Two equal rooms joined by one door

The hard box 0 < x < 10, 0 < y < 8 has a thin hard wall at x = 5, open for 0 < y < 7. Bound the lowest levels of the continuum −∇².

Bounds, including those on the lowest level's shift, are rounded outwards (lower ones down, upper ones up). Gaps and the shift come from the printed numbers.

Without the wall, the first levels are 41π²/1600 = 0.2529 and 89π²/1600 = 0.5490. With the door shut, the first is 89π²/1600 = 0.5490. At energy E, the mode sin qy with q = mπ/8 has κ = √(q² − E), and with unit value at the wall and zero at both ends, its slope drops there by D = 2κ coth 5κ.

Weinstein's method lowers the levels by relaxing ψ = 0 on the wall to the single condition ∫gψ dy = 0. Take g = 6 on (7, 7.25) and 1 on (7.25, 8), so that G = ∫g sin qy dy = [6 cos(7q) − 5 cos(29q/4) − cos(8q)]/q. At E = 0.263:

m | κ | D | G | G²/D ≤
1 | 0.3298294i | −0.051791 | 0.61478 | −7.297
2 | 0.5949 | 1.196 | −1.165 | 1.135
3 | 1.0606 | 2.121 | 1.5923 | 1.196
4 | 1.4847 | 2.969 | −1.855 | 1.159
5 | 1.8953 | 3.791 | 1.928 | 0.981
6 | 2.2997 | 4.599 | −1.811 | 0.714
7 | 2.7006 | 5.401 | 1.523 | 0.430
8 | 3.0995 | 6.199 | −1.103 | 0.197
9 | 3.497 | 6.994 | 0.604 | 0.053
10 | 3.8934 | 7.787 | −0.086 | 0.001

The later terms add at most 1.059, for a total of at most −0.372. A negative total means that the constraint removes the one level below E, so λ₁ ≥ 0.263. From above, let ψ solve −∇²ψ = Eψ in each room. Across the door it is piecewise linear, with 0 at the ends and 2 at 3.5 and 1 at 6.5. Its transform is F = [19/21 sin(7q/2) + 5/3 sin(13q/2) − 2 sin(7q)]/q². At E = 0.271:

m | κ | D | F | F²D ≤
1 | 0.34174i | −0.09486 | 6.7956 | −4.380
2 | 0.5881 | 1.183 | 0.358 | 0.152
3 | 1.057 | 2.114 | −0.6956 | 1.023
4 | 1.482 | 2.964 | 0.074 | 0.017
5 | 1.893 | 3.786 | −0.265 | 0.266
6 | 2.298 | 4.596 | 0.5202 | 1.244
7 | 2.699 | 5.398 | −0.308 | 0.513
8 | 3.098 | 6.196 | 0.077 | 0.037
9 | 3.4957 | 6.991 | −0.064 | 0.029
10 | 3.8923 | 7.785 | 0.004 | 0.001

The later terms add at most 1.006, for a total of at most −0.092. This has the sign of ∫|∇ψ|² − Eψ², so λ₁ ≤ 0.271. With several functions of each kind the sums become matrices, whose negative eigenvalues count the levels. The first row below starts afresh, with a constant g on each piece of wall and a single hat function in each door, and later rows subdivide these, most finely near the wall's tips. Levels that the first row already fixes to within 0.05% are left out.

functions g, ψ | λ₁ | λ₃ | λ₅ | λ₁'s gap/shift | time
1, 1 | 0.261 to 0.281 | 0.744 to 0.973 | 1.050 to 1.097 | 7.0% | 90 ms
3, 3 | 0.2635 to 0.2698 | 0.752 to 0.870 | 1.052 to 1.061 | 2.2% | 0.1 s
6, 7 | 0.26409 to 0.26503 | 0.7539 to 0.7630 | 1.053 to 1.055 | 0.33% | 0.1 s
13, 15 | 0.26424 to 0.26435 | 0.7543 to 0.7556 | 1.053 to 1.054 | 0.039% | 0.2 s

The shift of λ₁ from the shut room is 0.2846 to 0.2848, and the table divides by the first. This shift is also the splitting from the lowest odd state, since that ignores the door.